Lowest energy at 8 flux quanta per cell in a square lattice with plane group p4gm

A spinless charge in the infinite plane has H = (−i∇ − A)² + V, with

V = C₁ + 0.4 C₂ + 0.5 C₃
C₁ = cos x cos y
C₂ = cos 2x + cos 2y
C₃ = sin 2x sin y − sin x sin 2y

Lengths are in units of a/2π and energies of (2πħ/a)²/2m, for a square of side a. Reciprocal vectors G = (h, j) have integer entries, and |G|² = h² + j². The field B = curl A is uniform, and B times the cell's area is 2π × 8. Bound the bottom E₀ of the spectrum.

Bounds are rounded outwards (lower ones down, upper ones up) unless marked ≈, and the factors exp(−X/2) and √(1 − exp(−X)) below are rounded up. Percentages come from the printed numbers.

The cell's area is 4π², so B ≈ 1.2732395, and without V the Landau levels are (2n + 1)B. Term by term V ≥ −(1×1 + 0.4×2 + 0.5×2) = −2.8, and subdividing the cell proves V ≥ v = −1.41. Hence E₀ ≥ B + v ≥ −0.137. By the diamagnetic inequality, E₀ is also at least its value with no field, which plane waves put above −0.157. To mix the two, let K = (−i∇ − A)² ≥ B and write H = 0.8K + (0.2K + V). The bracket is at least the bottom of −0.2∇² + V, which plane waves put above −0.492. So E₀ ≥ 0.8B − 0.492 ≥ 0.526, better than either.

Let P project on the lowest Landau level. It turns a wave exp(iG·r) into exp(−X/2) times a unitary, with X = |G|²/2B. These are the waves of V and V²:

wave | G² | sum of coefficients' sizes ≤ | X | exp(−X/2) ≤
C₁ | 2 | 1 | 0.785 | 0.676
C₂ | 4 | 2 | 1.571 | 0.456
C₃ | 5 | 2 | 1.963 | 0.375
C₄ = cos 2x cos 2y | 8 | 1 | 3.142 | 0.208
C₅ = cos 3x cos y + cos x cos 3y | 10 | 2 | 3.93 | 0.141
C₆ = sin 3x sin 2y − sin 2x sin 3y | 13 | 2 | 5.11 | 0.078
C₇ = cos 4x + cos 4y | 16 | 2 | 6.28 | 0.044
C₈ = sin 4x sin y − sin x sin 4y | 17 | 2 | 6.68 | 0.036
C₉ = cos 3x cos 3y | 18 | 1 | 7.07 | 0.030
C₁₀ = cos 4x cos 2y + cos 2x cos 4y | 20 | 2 | 7.85 | 0.020

So ‖PVP‖ ≤ 1×0.676 + 0.8×0.456 + 1×0.375 = 1.4158. Each wave leaks out of the level with amplitude √(1 − exp(−X)), so the squared coupling to higher levels is at most (1×0.738 + 0.8×0.891 + 1×0.928)² ≤ 5.66. It's also at most ‖PV²P‖, and
V² = 0.535 + 0.675 C₁ + 0.1875 C₂ − 0.45 C₃ + 0.57 C₄ + 0.525 C₅ + 0.05 C₆ + 0.0175 C₇ + 0.2 C₈ − 0.125 C₉ + 0.0625 C₁₀
makes that at most 0.535 + 0.675×0.676 + 0.375×0.456 + 0.9×0.375 + 0.57×0.208 + 1.05×0.141 + 0.1×0.078 + 0.035×0.044 + 0.4×0.036 + 0.125×0.03 + 0.125×0.02 ≤ 1.80. The two blocks of H are at least B − 1.4158 ≥ −0.1426 and 3B + v ≥ 2.4097. The 2×2 matrix with that diagonal and squared coupling 1.8 gives E₀ ≥ −0.719, which is no improvement. From above, the level's Gaussian state damps each wave by exp(−X). Centred at (1/6, 7/6)π, where C₁ ≈ −0.75, C₂ ≈ 1.00 and C₃ ≈ −0.87, it gives E₀ ≤ 0.954.

The unitaries for (1, 0) and (0, 1) commute up to exp(±2πi × 1/8), so they reduce to 8×8 clock and shift matrices, times phases exp(iθ₁) and exp(iθ₂). Now let P keep N levels. At each θ, Ritz's method gives an upper bound. Any E < (2N + 1)B + v is a lower one if no eigenvalue falls below it on subtracting [PV²P − (PVP)²]/[(2N + 1)B + v − E] (Schur). The best state's energy is stationary in θ, so a grid of half-spacing δ misses it by at most ½Σ|V(G)|(|h| + |j|)²δ² ≈ 8.10δ², an allowance that the lower bounds include.

N | (2N + 1)B + v | E₀ ≥ | E₀ ≤ | width/(B − E₀) | allowance for θ | time
1 | 2.41 | 0.648 | 0.842 | 39% | 0.0039 | 0.2 s
2 | 4.96 | 0.762 | 0.830 | 14% | 0.00043 | 0.8 s
4 | 10.05 | 0.7789 | 0.7809 | 0.41% | 4.8×10⁻⁵ | 1.5 s
8 | 20.24 | 0.779518 | 0.779593 | 0.015% | 4.8×10⁻⁵ | 4.4 s
14 | 35.51 | 0.779521 | 0.779570 | 0.0099% | 4.8×10⁻⁵ | 11 s

So 0.779521 ≤ E₀ ≤ 0.779570, and the lattice lowers the energy by between 0.493669 and 0.493719. The lowest level's upper bound alone finds 87% of the proved 0.493669. At other fields:

flux quanta | B | E₀ | B − E₀
0 | 0 | [−0.157, −0.156] | [0.156, 0.157]
4 | 0.6366 | [0.256, 0.259] | [0.377, 0.381]
8 | 1.2732395 | [0.779521, 0.779570] | [0.493669, 0.493719]
16 | 2.5465 | [1.847, 1.849] | [0.697, 0.700]